Raising a lower bound a few operators at a time: 6 electrons in 5 orbitals of the molecule [SiH2]=C1CN1 with its Si–C2 bond stretched to 3.05 Å, with one electron added

The molecule C₂H₅NSi (SMILES [SiH2]=C1CN1, with its heavy atoms numbered from the left), with its Si–C2 bond stretched from 1.75 to 3.05 Å. Bond lengths in Å: Si–H6 1.45. We keep 6 electrons in 5 delocalized RHF/6-31G orbitals, named by their main parts, and freeze the other 32. Filled in the mean field: 1 = σ(Si–H6) + sp(Si), 2 = sp(C2), 3 = σ(Si–H6) − sp(Si). Empty: 4 = p(Si), 5 = σ*(Si–H6).

Let a_p and b_p remove an up and a down electron from orbital p, and E_pq = a_p†a_q + b_p†b_q. Then H = Σ h_pq E_pq + ½ Σ (pq|rs) (E_pq E_rs − δ_qr E_ps) is defined by these rounded integrals, with h_pq = h_qp and (pq|rs) = (qp|rs) = (rs|pq). Any others are set to zero. That can drop small repulsion integrals. With that and the rounding, this H is only a model of the active space. Energies are in millihartree.
h11 = −2071, h22 = −1936, h33 = −1749, h44 = −1603, h55 = −1380, h12 = 2, h13 = 36, h14 = 24, h15 = −42, h23 = 1, h24 = −1, h25 = −6, h34 = −50, h35 = 46, h45 = 7
(11|11) = 494, (11|22) = 206, (11|33) = 326, (11|44) = 333, (11|55) = 458, (22|22) = 569, (22|33) = 263, (22|44) = 210, (22|55) = 196, (33|33) = 378, (33|44) = 325, (33|55) = 328, (44|44) = 374, (44|55) = 324, (55|55) = 467
(12|12) = 34, (13|13) = 55, (14|14) = 41, (15|15) = 94, (23|23) = 41, (24|24) = 8, (25|25) = 11, (34|34) = 37, (35|35) = 54, (45|45) = 22
(11|12) = −68, (11|13) = 41, (11|14) = 2, (11|15) = −33, (11|23) = −45, (11|24) = −13, (11|25) = 19, (11|34) = 4, (11|35) = −70, (11|45) = −11, (22|12) = 72, (22|13) = −5, (22|14) = −6, (22|15) = 8, (22|23) = 94, (22|24) = 38, (22|25) = 10, (22|34) = 32, (22|35) = 18, (22|45) = 2, (33|12) = −3, (33|13) = −40, (33|15) = 12, (33|23) = −28, (33|24) = −6, (33|25) = −9, (33|34) = −2, (33|35) = 15, (33|45) = 3, (44|12) = −17, (44|13) = −29, (44|14) = −12, (44|15) = 41, (44|23) = −30, (44|24) = −14, (44|25) = −12, (44|34) = 4, (44|35) = 4, (55|12) = −63, (55|13) = 43, (55|14) = 5, (55|15) = −55, (55|23) = −49, (55|24) = −14, (55|25) = 19, (55|34) = 3, (55|35) = −58, (55|45) = −8
(12|13) = −23, (12|14) = −6, (12|15) = 19, (12|23) = 26, (12|24) = 9, (12|25) = −6, (12|34) = 7, (12|35) = 25, (12|45) = 2, (13|14) = 4, (13|15) = −47, (13|24) = 2, (13|25) = 17, (13|34) = 3, (13|35) = −29, (13|45) = −7, (14|15) = −7, (14|25) = 2, (14|34) = −25, (14|35) = −6, (14|45) = 22, (15|23) = 9, (15|25) = −26, (15|34) = −4, (15|35) = 37, (15|45) = 6, (23|24) = 15, (23|25) = 3, (23|34) = 5, (23|35) = 5, (23|45) = 2, (24|25) = 2, (24|34) = −2, (24|35) = 2, (24|45) = −2, (25|34) = 2, (25|35) = −19, (25|45) = −4, (34|45) = −8, (35|45) = 5

Here we add one electron, and keep the same orbitals and geometry.

E₀ is the lowest energy of this finite-basis H for N↑ = 4 up and N↓ = 3 down electrons. Write u_p = a_p†a_p and d_p = b_p†b_p for the occupations. ⟨H⟩ is linear in the moments, the expectation values of normal-ordered products, which make up the reduced density matrices (RDMs). As H is real, we can take the state to be real, so that a product and its adjoint have the same moment. Minimizing ⟨H⟩ over all values of the moments that meet a chosen set of necessary conditions is a semidefinite program, and gives a lower bound (the variational 2-RDM method, or bootstrap).

The N-representability conditions that we impose are:
- Sum rules: ⟨(N↑ − 4)X⟩ = ⟨(N↓ − 3)X⟩ = 0, where X is 1, a_p†a_q or b_p†b_q.
- Box bounds: a product of occupations has a moment between 0 and 1, and any other moment is within ±0.5.
- ⟨A†A⟩ ≥ 0 for each single operator A that is a product of one or two creators or annihilators.
- The square O†O has ⟨O†O⟩ ≥ 0 for every real combination O of the operators in a chosen basis, so that their moment matrix ⟨A†B⟩ is positive semidefinite. It has a block for each way of changing N↑ and N↓: a†a (with b†b and 1), a†b, b†a, aa, ba, bb, a†a†, a†b†, b†b†, a, b, a† and b†. Complete blocks give the P (pair), Q (hole pair) and G (particle–hole) conditions.

This H is small enough to diagonalize, so we do that first. To make a trial state, we take the main kets of the exact lowest state, and optimize and round their amplitudes. This trial state, which we don't normalize, gives an upper bound. In its kets, pq creates the singlet pair a_p†b_q† + a_q†b_p†, pp creates a_p†b_p†, and a lone p creates a_p†.
ψ = 500|11 22 33 4⟩ + 37|11 22 44 3⟩ − 33|22 33 55 4⟩ − 26|11 22 55 4⟩ + 17|13 22 55 4⟩ + 17|22 33 45 1⟩ − 16|11 33 44 2⟩ − 13|22 33 44 1⟩ − 10|12 33 55 4⟩ − 9|11 23 55 4⟩ + 7|11 25 33 4⟩ − 7|15 22 33 4⟩ + 6|11 22 34 5⟩ − 4|11 22 35 4⟩ − 4|11 33 55 4⟩ + 4|13 22 44 5⟩ − 4|22 33 44 5⟩ − 3|22 44 55 3⟩
Its energy is U ≈ −7122.171, and its correlation energy, counted from the determinant of its most occupied natural orbitals, is 14.5. The orbitals hold 1.98, 2.00, 1.99, 1.01 and 0.03 electrons, each rounded separately. By the gap we mean U minus the lower bound, and by a gain or loss a rise or fall of the lower bound. We also solve with complete blocks beforehand, and use that bound and E₀ to judge our progress and decide when to stop.

We start from 100 operators, and add 20 by a quick search that, after each solve, takes the candidate with the highest estimated gain per operator. That gives this basis:
Complete blocks: a†b, b†a, ba, a†b†
Block aa: all but a4a1, a3a2, a4a2 and a4a3
Block a†a†: all but a1†a2†, a1†a5†, a2†a5† and a4†a5†
Block b†b†: all but b3†b4† and b4†b5†
The bound is then −7173.7.

At each step we look for single operators or small groups that would rule out the current minimizer, and shortlist them, mainly by cheap estimates that use ψ. We try each candidate by solving again, and keep the one that raises the bound most per operator. Those that we show or work through are picked afterwards: the winner, and a sample that favours large gains and violations. Choices are made before rounding, and ties or very near ties are broken arbitrarily. Gains, losses and computed bounds follow from the rounded gaps, so a very small gain or loss shows as zero. Moments, matrix entries, weights and other diagnostics are each rounded from unrounded values, so they can disagree in the last digits, or show as zero when small. Numbers are computed in floating point unless they are called proved. Proved bounds are rounded outwards, and the windows between them come from the printed numbers, as do percentages. By the minimizer we mean the optimal moments, taken near their analytic centre if they aren't unique.

The dual solution is a certificate: it writes ⟨H⟩ as the bound plus nonnegative terms, such as weighted squares. A term's slack is its value in ψ, so the slacks add up to the gap and show where the bound, or ψ, falls short. In a tight certificate, an operator's square can therefore have a large weight only if the operator nearly annihilates ψ. A certificate's split into squares isn't unique, so squares that we quote in different places can come from different splits.

Step 1. The gap is 51.5. We try 17 candidates.
The off-diagonal moments that lower the minimizer's energy most, relative to ψ, are ⟨u2a3†a5⟩ = −0.5 (−0.02 in ψ; coefficient 30 in ⟨H⟩, counting every term with this moment), ⟨a3†a5⟩ = −0.17 (−0.02 in ψ; coefficient 92 in ⟨H⟩), ⟨d3b2†b4⟩ = 0.5 (0.03 in ψ; coefficient −22 in ⟨H⟩) and ⟨u1a3†a5⟩ = 0.19 (−0.02 in ψ; coefficient −46 in ⟨H⟩).
As a check, we then solve for each operator not yet in block aa, with these gains: a4a1 → 6.3; a3a2 → 10.1; a4a2 → 3.6; a4a3 → 1.1.
And for each not yet in block a†a†: a1†a2† → 3.9; a1†a5† → 26.9; a2†a5† → 10.6; a4†a5† → 4.0.
And for each not yet in block b†b†: b3†b4† → 5.9; b4†b5† → 6.7.
The best of these is also the best of our candidates. We keep a1†a5†, which puts a pair into σ(Si–H6) + sp(Si) and σ*(Si–H6). Since a1†a5† puts an electron into the nearly full σ(Si–H6) + sp(Si), it nearly annihilates ψ, and its square averages to about 0 there. The new certificate has a1†a5† in the square of a1†a5† − 0.07 a1†a3† − 0.05 a3†a5† + …, with weight 480, and its cross terms with a1†a5† supply 70 of the coefficient 92 of ⟨a3†a5⟩ in ⟨H⟩.

Step 2. The gap is 24.64. We try 17 candidates, and show 7.
Terms with most slack, taking at most one from each block: the square of a5a2 + 0.34 a5a1 + 0.14 a3a1 + 0.11 a5a3 + … with weight 102 has 4.2; 6.0(0.5 + ⟨u2a3†a5⟩) has 2.9.
(a) The minimizer has ⟨a1†a4†a5a2⟩ = −0.5 (0.00 in ψ; coefficient 4 in ⟨H⟩), ⟨u1⟩ = 0.99, ⟨u2⟩ = 1.00, ⟨u4⟩ = 0.99, ⟨u5⟩ = 0.02, ⟨u1u4⟩ = 0.99 and ⟨u2u5⟩ = 0.02. For O = a1†a4† + a2†a5†,
⟨O†O⟩ = [1 − ⟨u1⟩ − ⟨u4⟩ + ⟨u1u4⟩] + [1 − ⟨u2⟩ − ⟨u5⟩ + ⟨u2u5⟩] + 2⟨a1†a4†a5a2⟩ = 0.01 + 0.00 − 1.00 = −0.99, against 0 in ψ.
Adding a2†a5† would constrain ⟨u2a3†a5⟩ and ⟨a1†a4†a5a2⟩, whose box-bound terms have slack 2.9 + 2.0 = 4.9. It gains 8.41.
(b) The minimizer has ⟨b1†b2†b4b3⟩ = −0.5 (0.00 in ψ; coefficient 4 in ⟨H⟩), ⟨d1⟩ = 0.98, ⟨d2⟩ = 1.00, ⟨d3⟩ = 0.98, ⟨d4⟩ = 0.02, ⟨d1d2⟩ = 0.98 and ⟨d3d4⟩ = 0.00. For O = b1†b2† + b3†b4†,
⟨O†O⟩ = [1 − ⟨d1⟩ − ⟨d2⟩ + ⟨d1d2⟩] + [1 − ⟨d3⟩ − ⟨d4⟩ + ⟨d3d4⟩] + 2⟨b1†b2†b4b3⟩ = 0.00 + 0.00 − 1.00 = −1.00, against less than 0.01 in ψ.
Adding b3†b4† would constrain ⟨b1†b2†b4b3⟩, ⟨d3b1†b4⟩, ⟨b1†b5†b4b3⟩ and ⟨d3b2†b4⟩, whose box-bound terms have slack 2.0 + 1.9 + 1.0 + 0.9 = 5.8. It gains 5.84.
Gains from other candidates: a2†a1 and a4†a5 → 1.99; a2†a3 and a2†a5 → 2.88; a2†a3 and a4†a1 → 1.99; a3a2 → 2.93; b5b1 and b4b3 → 1.00.
We keep a2†a5†, which puts a pair into sp(C2) and σ*(Si–H6). The new certificate has a2†a5† in the square of a2†a5† − 0.09 a1†a5† − 0.08 a3†a5† + 0.04 a1†a3† + …, with weight 389, and its cross terms with a2†a5† supply 31 of the coefficient 32 of ⟨a1†a3†a5a2⟩ in ⟨H⟩.

Step 3. The gap is 16.23. We try 15 candidates.
Slack in each block or other part of the certificate, leaving out any that rounds to zero: box bounds 11.8, a†b 0.4, aa 3.2, a†b† 0.4, b†b† 0.4.
Terms with most slack: the square of a5a1 + 0.8 a5a3 + 0.5 a5a2 + 0.2 a5a4 + … with weight 65 has 2.7; 4.0(0.5 + ⟨a1†a2†a4a3⟩) has 2.0; 4.0(0.5 + ⟨b1†b2†b4b3⟩) has 2.0.
Off the diagonal, the energy is lowered most by ⟨d3b2†b4⟩ = 0.5 (0.03 in ψ; coefficient −22 in ⟨H⟩), ⟨u4a1†a5⟩ = −0.15 (−0.01 in ψ; coefficient 38 in ⟨H⟩), ⟨d3b1†b4⟩ = 0.5 (0.03 in ψ; coefficient −6 in ⟨H⟩) and ⟨u2b3†b4⟩ = −0.106 (−0.073 in ψ; coefficient 64 in ⟨H⟩).
As a check, we then solve for each operator not yet in block aa, with these gains: a4a1 → 0.40; a3a2 → 0.07; a4a2 → 0.26; a4a3 → 0.33.
And for each not yet in block a†a†: a1†a2† → 5.08; a4†a5† → 2.23.
And for each not yet in block b†b†: b3†b4† → 5.83; b4†b5† → 6.71.
The best of these is also the best of our candidates. We keep b4†b5†, which puts a pair into p(Si) and σ*(Si–H6). To see why b3†b5† and b4†b5† go together, note that b3†b5†|11 22 44 3⟩ = b4†b5†|11 22 33 4⟩. These kets have amplitudes 37 and 500 in ψ, so they cancel in b3†b5† − 0.074 b4†b5†. Its square averages to 0.00019 in ψ, against 0.0056 for b3†b5† alone. The new certificate has b4†b5† in the square of b3†b5† − 0.5 b1†b2† + 0.5 b1†b3† − 0.17 b4†b5† + …, with weight 24, and its cross terms with b4†b5† supply all of the coefficient 4 of ⟨b1†b2†b5b4⟩ in ⟨H⟩.

In tables, O combines the new operators, and perhaps some already in the basis, so that its square has a negative average at the minimizer.

Step 4. The gap is 9.52. We try 14 candidates, and show 8.
Off the diagonal, the energy is lowered most by ⟨u4a1†a5⟩ = −0.15 (−0.01 in ψ; coefficient 38 in ⟨H⟩), ⟨u4a2†a5⟩ = 0.12 (0.01 in ψ; coefficient −20 in ⟨H⟩) and ⟨a1†a2†a4a3⟩ = −0.5 (0.00 in ψ; coefficient 4 in ⟨H⟩).
The minimizer has ⟨b1†b2†b4b3⟩ = −0.5 (0.00 in ψ; coefficient 4 in ⟨H⟩), ⟨d1⟩ = 0.99, ⟨d4⟩ = 0.02, ⟨d1d3⟩ = 0.98 and ⟨d2d4⟩ = 0.01. For O = b2†b4 + b3†b1,
⟨O†O⟩ = [⟨d4⟩ − ⟨d2d4⟩] + [⟨d1⟩ − ⟨d1d3⟩] + 2⟨b1†b2†b4b3⟩ = 0.01 + 0.01 − 1.00 = −0.98, against 0.01 in ψ.
Adding b2†b4 and b3†b1 would constrain ⟨b1†b2†b4b3⟩, whose box-bound term has slack 2.0. They gain 1.98.
Other candidates:
add | O | ⟨O†O⟩ | in ψ | gain
a1†a3, a4†a2 | a1†a3 + a4†a2 | −1.0 | 0.01 | 1.98
a2†a3, a4†a1 | a2†a3 − a4†a1 | −1.0 | <0.01 | 1.99
b2b1, b5b1, b4b3 | b4b3 − 0.9 b5b1 + 0.3 b2b1 | −1.1 | 0.09 | 2.81
b5b1, b4b3 | b5b1 − b4b3 | −1.0 | 0.01 | 1.00
a1†a2† | a1†a2† + a3†a4† | −1.0 | 0 | 5.15
a4†a5† | a1†a4† − a4†a5† | −0.25 | 0 | 2.25
b3†b4† | b1†b5† − b3†b4† | −1.0 | <0.01 | 3.20
We keep a1†a2†, which puts a pair into σ(Si–H6) + sp(Si) and sp(C2).

Step 5. The gap is 4.37. We try 12 candidates, and show 7.
(a) The minimizer has ⟨b1†b5†b4b3⟩ = 0.5 (0.00 in ψ; coefficient −2 in ⟨H⟩), ⟨b1†b2†b4b3⟩ = −0.5 (0.00 in ψ; coefficient 4 in ⟨H⟩), ⟨d1d2⟩ = 0.99, ⟨d1d5⟩ = 0.00, ⟨d3d4⟩ = 0.00 and ⟨d1b2†b5⟩ = 0.01. For O = b4b3 − 0.9 b5b1 + 0.3 b2b1,
⟨O†O⟩ = ⟨d3d4⟩ + 0.81⟨d1d5⟩ + 0.09⟨d1d2⟩ − 1.8⟨b1†b5†b4b3⟩ + 0.6⟨b1†b2†b4b3⟩ − 0.54⟨d1b2†b5⟩ = 0.00 + 0.00 + 0.09 − 0.90 − 0.30 − 0.01 = −1.12, against 0.09 in ψ.
Adding b2b1, b5b1 and b4b3 would constrain ⟨b1†b2†b4b3⟩ and ⟨b1†b5†b4b3⟩, whose box-bound terms have slack 2.00 + 1.00 = 3.00. They gain 2.82.
(b) The minimizer has ⟨d1⟩ = 0.99, ⟨d3⟩ = 0.99, ⟨d4⟩ = 0.01 and ⟨d5⟩ = 0.01. For O = b1†b5† − b3†b4†,
⟨O†O⟩ = [1 − ⟨d1⟩ − ⟨d5⟩ + ⟨d1d5⟩] + [1 − ⟨d3⟩ − ⟨d4⟩ + ⟨d3d4⟩] − 2⟨b1†b5†b4b3⟩ = 0.00 + 0.00 − 1.00 = −1.00, against less than 0.01 in ψ.
Adding b3†b4† would constrain ⟨b1†b2†b4b3⟩ and ⟨b1†b5†b4b3⟩, whose box-bound terms have slack 2.00 + 1.00 = 3.00. It gains 3.13.
Gains from other candidates: b1†b4 and b3†b2 → 1.97; b2†b4 and b3†b1 → 1.98; b2†b4, b3†b1 and b5†b4 → 2.98; b5b1 and b4b3 → 1.00; a4†a5† → 0.60.
We keep b3†b4†, which puts a pair into σ(Si–H6) − sp(Si) and p(Si). Since b3†b4† puts an electron into the nearly full σ(Si–H6) − sp(Si), it nearly annihilates ψ, and its square averages to only 0.0042 there. The new certificate has b3†b4† in the square of b3†b4† − 0.71 b1†b4† − 0.2 b2†b4† + 0.03 b1†b2† + …, with weight 65, and its cross terms with b3†b4† supply all of the coefficient 4 of ⟨b1†b2†b4b3⟩ in ⟨H⟩.

Step 6. The gap is 1.237. We try 13 candidates, and show 6.
(a) The minimizer has ⟨a1†a2†a5a4⟩ = −0.08 (0.00 in ψ; coefficient 4 in ⟨H⟩), ⟨u1⟩ = 0.99, ⟨u5⟩ = 0.01, ⟨u1u4⟩ = 0.99 and ⟨u2u5⟩ = 0.01. For O = a2†a5 + a4†a1,
⟨O†O⟩ = [⟨u5⟩ − ⟨u2u5⟩] + [⟨u1⟩ − ⟨u1u4⟩] + 2⟨a1†a2†a5a4⟩ = 0.000 + 0.000 − 0.160 = −0.160, against 0.002 in ψ.
Adding a2†a5 and a4†a1 gains 0.172.
(b) The minimizer has ⟨a1†a2†a5a4⟩ = −0.077 (0.00 in ψ; coefficient 4 in ⟨H⟩), ⟨u2⟩ = 1.00, ⟨u4⟩ = 1.00, ⟨u1u2⟩ = 0.99 and ⟨u4u5⟩ = 0.01. For O = a1†a2† + a4†a5†,
⟨O†O⟩ = [1 − ⟨u1⟩ − ⟨u2⟩ + ⟨u1u2⟩] + [1 − ⟨u4⟩ − ⟨u5⟩ + ⟨u4u5⟩] + 2⟨a1†a2†a5a4⟩ = 0.000 + 0.000 − 0.154 = −0.154, against 0 in ψ.
Adding a4†a5† gains 0.604.
Gains from other candidates: a1†a5 and a4†a3 → 0.159; a2†a4, a3†a4 and a5†a1 → 0.208; a2†a5, a3†a5 and a4†a1 → 0.586; a3†a5 and a4†a1 → 0.161.
We keep a4†a5†, which puts a pair into p(Si) and σ*(Si–H6). The new certificate has a4†a5† in the square of a4†a5† + 0.004 a1†a2† + …, with weight 464, and its cross terms with a4†a5† supply all of the coefficient 4 of ⟨a1†a2†a5a4⟩ in ⟨H⟩.

If a square averages to −v at the minimizer, forcing it up to zero should raise the bound by about kv²/2, where k is its stiffness. A new operator often gains more than that, since it allows other squares too. One extra solve gives the stiffness of every square: 1/k = gᵀ(∇²Φ)⁻¹g, where g is the gradient of that average with respect to the independent moments, and Φ = −μ Σ log det is the interior-point solver's barrier, summed over the blocks and scalar inequalities, at the central path's point with μ = gap/200. These estimates can be a poor guide, so we leave them out at steps where box bounds account for much of the gap, and out of a step's table, or its set of worked examples, if that has an estimate far above the gap.

Step 7. The gap is 0.633. We try 5 candidates.
Terms with most slack: the square of b1†b5† − 0.61 b1†b3† + 0.33 b1†b2† − 0.26 b3†b5† + … with weight 87 has 0.21; the square of a4†b1† − 0.68 a2†b4† − 0.61 a1†b1† + 0.61 a2†b1† + … with weight 123 has 0.09.
The minimizer has ⟨b1†b3†b5b4⟩ = 0.04 (0.00 in ψ; coefficient −4 in ⟨H⟩) and ⟨d1d4⟩ = 0.0093 (0.0066 in ψ). For A = a3†a5, B = b1†b4, C = b5†b3 and D = b5†b1,
⟨A†A⟩ = ⟨u5⟩ − ⟨u3u5⟩ = 0.0048
⟨A†B⟩ = ⟨a3†b4†b1a5⟩ = −0.00010, ⟨B†B⟩ = ⟨d4⟩ − ⟨d1d4⟩ = 0.0025
⟨A†C⟩ = ⟨a3†b3†b5a5⟩ = −0.0529, ⟨B†C⟩ = ⟨b1†b3†b5b4⟩ = 0.0403, ⟨C†C⟩ = ⟨d3⟩ − ⟨d3d5⟩ = 0.98
⟨A†D⟩ = ⟨a3†b1†b5a5⟩ = −0.032, ⟨B†D⟩ = 0, ⟨C†D⟩ = ⟨b1†b3⟩ − ⟨d5b1†b3⟩ = 0.00, ⟨D†D⟩ = ⟨d1⟩ − ⟨d1d5⟩ = 0.99
So O = A − B + 0.1C + 0.03D has ⟨O†O⟩ = −0.0024, against 0.0060 in ψ.
Adding a3†a5, b1†b4, b5†b1 and b5†b3 would give the enlarged matrix the lowest eigenvalue −0.0012, whose eigenvector's square has stiffness 44000, which suggests a gain of 0.032. They gain 0.039.
Other candidates:
add | lowest eigenvector of the enlarged matrix | eigenvalue −v | eigenvector's square in ψ | k | kv²/2 | gain
a3†a5, b1†b4, b5†b3 | 0.8 b1†b4 − 0.6 a3†a5 − 0.07 b5†b3 | −0.00079 | 0.0035 | 41000 | 0.013 | 0.016
a4†a5, a5†a3, b3†b5, b4†b1 | 0.8 b3†b5 − 0.7 a4†a5 − 0.06 b4†b1 + 0.04 a5†a3 | −0.0019 | 0.0023 | 57000 | 0.10 | 0.130
a4†a5, b3†b5, b4†b1 | 0.9 a4†a5 − 0.5 b3†b5 + 0.06 b4†b1 | −0.00074 | 0.0019 | 120000 | 0.033 | 0.062
a5†a3, b3†b5, b4†b1 | b3†b5 + 0.05 a5†a3 − 0.04 b4†b1 | −0.00021 | 0.0032 | 54000 | 0.001 | 0.002
We keep a4†a5, a5†a3, b3†b5 and b4†b1. Note that b3†b5|11 22 55 4⟩ = a5†a3|11 22 33 4⟩. These kets have amplitudes −26 and 500 in ψ, so they cancel in b3†b5 + 0.052 a5†a3. Its square averages to 0.0016 in ψ, against 0.0042 for b3†b5 alone. The new certificate has a5†a3 in the square of a4†a5 − 0.54 b3†b5 + 0.05 b4†b1 − 0.03 a5†a3, with weight 113.

Step 8. The gap is 0.503. We try 29 candidates, and show 7.
add | eigenvector | −v | in ψ | k | kv²/2 | gain
u1 | 0.9 a4†a5 − 0.5 b3†b5 + 0.04 b4†b1 − 0.005 u1 + … | −0.000028 | 0.00072 | 2300000 | 0.001 | 0.002
a3†a5 | 0.9 a4†a5 − 0.5 b3†b5 − 0.1 a3†a5 + 0.05 b4†b1 + … | −0.000049 | 0.00074 | 2600000 | 0.003 | 0.005
a5†a1 | 0.7 a4†a5 − 0.7 b3†b5 + 0.04 b4†b1 − 0.023 a5†a1 + … | −0.00038 | 0.00064 | 670000 | 0.048 | 0.040
b2†b3 | 0.9 a4†a5 − 0.4 b3†b5 + 0.2 b2†b3 + 0.04 b4†b1 + … | −0.00010 | 0.00056 | 2600000 | 0.013 | 0.014
b3†b2 | 0.9 a4†a5 − 0.5 b3†b5 − 0.06 b3†b2 + 0.04 b4†b1 + … | −0.000039 | 0.00073 | 2800000 | 0.002 | 0.004
b4†b3 | 0.9 a4†a5 − 0.4 b3†b5 + 0.04 b4†b1 − 0.016 b4†b3 + … | −0.00024 | 0.00051 | 1200000 | 0.035 | 0.034
b4†b5 | 0.7 a4†a5 − 0.7 b3†b5 + 0.2 b4†b5 + 0.05 b4†b1 + … | −0.00037 | 0.0015 | 150000 | 0.010 | 0.022
We keep a5†a1, which moves an electron from σ(Si–H6) + sp(Si) to σ*(Si–H6). The new certificate has a5†a1 in the square of a4†a5 − 0.71 b3†b5 + 0.05 b4†b1 − 0.023 a5†a1 + …, with weight 89.

With 11 operators added, the bound is −7122.634 and the gap is 0.463. We stop here, because little is left to gain in this way.

To judge what completing one block would gain, we can add up kv²/2 over the negative eigenvectors that it would have at the last minimizer:
block | lowest eigenvalue | Σ kv²/2 | gain
a†a | −0.0040 | 0.36 | 0.285
aa | 0.0027 | 0 | 0.000
bb | 0 | 0 | 0.000
Completing every block, which gives all of P, Q and G, would leave a gap of 0.178. Adding the T1 and T2 conditions as well, ⟨O†O + OO†⟩ ≥ 0 for every cubic O, would leave 0.176.

The sum-of-squares certificate for the conditions that we chose, rounded to rational numbers and verified in exact arithmetic, proves E₀ ≥ −7122.634. These are some of its main squares:
weight | operator | slack
730 | a1†b1† + 0.29 a1†b3† − 0.21 a2†b1† − 0.21 a2†b3† + … | 0.023
612 | a3†b5 − 0.41 a2†b5 − 0.13 a1†b5 − 0.1 a4†b4 + … | 0.011
375 | a1†b1 + 0.52 a1†b3 + 0.32 a3†b3 − 0.29 a1†b2 + … | 0.007
358 | a5†b5 − 0.28 a3†b1 + 0.25 a1†b5 − 0.19 a4†b3 + … | 0.006
318 | a1†b5 − 0.24 a2†b1 + 0.2 a3†b3 + 0.2 a3†b1 + … | 0.003
271 | a5†b1† + 0.32 a1†b5† − 0.26 a2†b5† − 0.26 a3†b1† + … | 0.005
The operator a2†b5 + 0.4 a1†b5 puts an electron into the combination of orbitals φ2 + 0.4φ1 (where φ_p is orbital p), which already holds 1.00 up electrons. So its square averages to only 0.000065 in ψ, against 0.00077 for a2†b5 alone.

With the trial state, we have proved −7122.634 ≤ E₀ ≤ −7122.170, a window of 0.464, or 3.2% of ψ's correlation energy. Our earlier diagonalization gave E₀ ≈ −7122.347, so the lower bound is off by 0.287 and the upper by 0.177.